Building the Kantorovich potential of four electrons on 8 sites of a kagome lattice

A finite lattice model has four electrons, at most one per site. Along two unit vectors at 60°, the sites are A (5,0), B (6,0), C (4,1), D (0,2), E (1,2), F (2,2), G (3,2), H (2,3):

          A B
         C
  D E F G
       H

The softened Coulomb pair energy 180/(r + 1) is rounded to w = 90, 66, 60, 49, 45, 40, 39, 34, 29 at squared distances r² = 1, 3, 4, 7, 9, 12, 13, 19, 28. The mean occupations are ρ = A 0.9, B 0.9, C 0.7, D 0.3, E 0.3, F 0.3, G 0.4, H 0.2. A plan is a mixture of configurations (lists of occupied sites) with these means, and V is the least mean repulsion of any plan. No quantum state with these occupations has less.

The pair energies are
   B  C  D  E  F  G  H
A 90 90 34 40 49 60 45
B    66 29 34 40 49 39
C       39 49 66 90 60
D          90 60 45 49
E             90 60 66
F                90 90
G                   90

Given any potential u on the sites, call a configuration's repulsion minus its sum of u its net energy. If c is the lowest of the 70 net energies, averaging gives V ≥ c + Σ u_i ρ_i. Start from the Hartree potential Σ_{j≠i} w_ij ρ_j, rounded: u = A 214, B 186, C 235, D 157, E 192, F 225, G 238, H 215. The lowest is BCEH, with c = 314 − 186 − 235 − 192 − 215 = −514, so V ≥ −514 + 834.9 = 320.9.

If every lowest configuration has at most k electrons in a set S, but ρ(S) > k, raising u on S by δ gains δ(ρ(S) − k), until a fuller configuration ties. Each step scans many sets for an S with a large gain. It lists the configurations that are lowest, then one that ties with them soonest and its present net energy.
1. S = ABC has ρ = 2.5 but gets 2 from BCEH. ABCH has 3 there, at 390 − 214 − 186 − 235 − 215 = −460, so δ = 54. Now u = (268, 240, 289, 157, 192, 225, 238, 215), c = −622, V ≥ 347.9.
2. S = ABDG has ρ = 2.5 but gets at most 2 from ABCH, BCEH. ABDG has 4 there, at 307 − 268 − 240 − 157 − 238 = −596, so δ = 26/2 = 13. Now u = (281, 253, 289, 170, 192, 225, 251, 215), c = −648, V ≥ 354.4.
3. S = ACDEFGH has ρ = 3.1 but gets 3 from ABCH, ABDG. ACDH has 4 there, at 317 − 281 − 289 − 170 − 215 = −638, so δ = 10. Now u = (291, 253, 299, 180, 202, 235, 261, 225), c = −678, V ≥ 355.4.
4. S = CEG has ρ = 1.4 but gets 1 from ABCH, ABDG, ACDH. ABCE has 2 there, at 369 − 291 − 253 − 299 − 202 = −676, so δ = 2. Now u = (291, 253, 301, 180, 204, 235, 263, 225), c = −680, V ≥ 356.2.
5. S = CFG has ρ = 1.4 but gets 1 from ABCE, ABCH, ABDG, ACDH. ABCF has 2 there, at 401 − 291 − 253 − 301 − 235 = −679, so δ = 1. Now u = (291, 253, 302, 180, 204, 236, 264, 225), c = −681, V ≥ 356.6.
6. S = EFGH has ρ = 1.2 but gets 1 from ABCE, ABCF, ABCH, ABDG, ACDH, BCDG. ABEG has 2 there, at 333 − 291 − 253 − 204 − 264 = −679, so δ = 2. Now u = (291, 253, 302, 180, 206, 238, 266, 227), c = −683, V ≥ 357.

The lowest configurations can now be mixed into ρ, and such a plan attains the bound:
probability | configuration | repulsion | sum of u
0.3 | ABCF | 90 + 90 + 49 + 66 + 40 + 66 = 401 | 1084
0.2 | ABEG | 90 + 40 + 60 + 34 + 49 + 60 = 333 | 1016
0.1 | ABCE | 90 + 90 + 40 + 66 + 34 + 49 = 369 | 1052
0.1 | ABCH | 90 + 90 + 45 + 66 + 39 + 60 = 390 | 1073
0.1 | ABDG | 90 + 34 + 60 + 29 + 49 + 45 = 307 | 990
0.1 | ACDH | 90 + 34 + 45 + 39 + 60 + 49 = 317 | 1000
0.1 | BCDG | 66 + 29 + 49 + 39 + 90 + 45 = 318 | 1001
Hence V = 0.3·401 + 0.2·333 + 0.1·369 + 0.1·390 + 0.1·307 + 0.1·317 + 0.1·318 = 357, which is 60 below the mean field, Σ_{i<j} w_ij ρ_i ρ_j = 417. Relative to that 60, the gap was 60% initially, 15% after step 1, 2.7% after step 3 and 0.67% after step 5.

A state with this density exceeds V by its mean net energy above c. The next configurations are ACDG (2 above), BCDH (3 above), BCEG (4 above), ABCD (5 above), ACEG (7 above) and ACEH (7 above). So any state with this density, quantum or classical, whose repulsion is at most 357.2 has at least 90% of its probability on the seven lowest ones.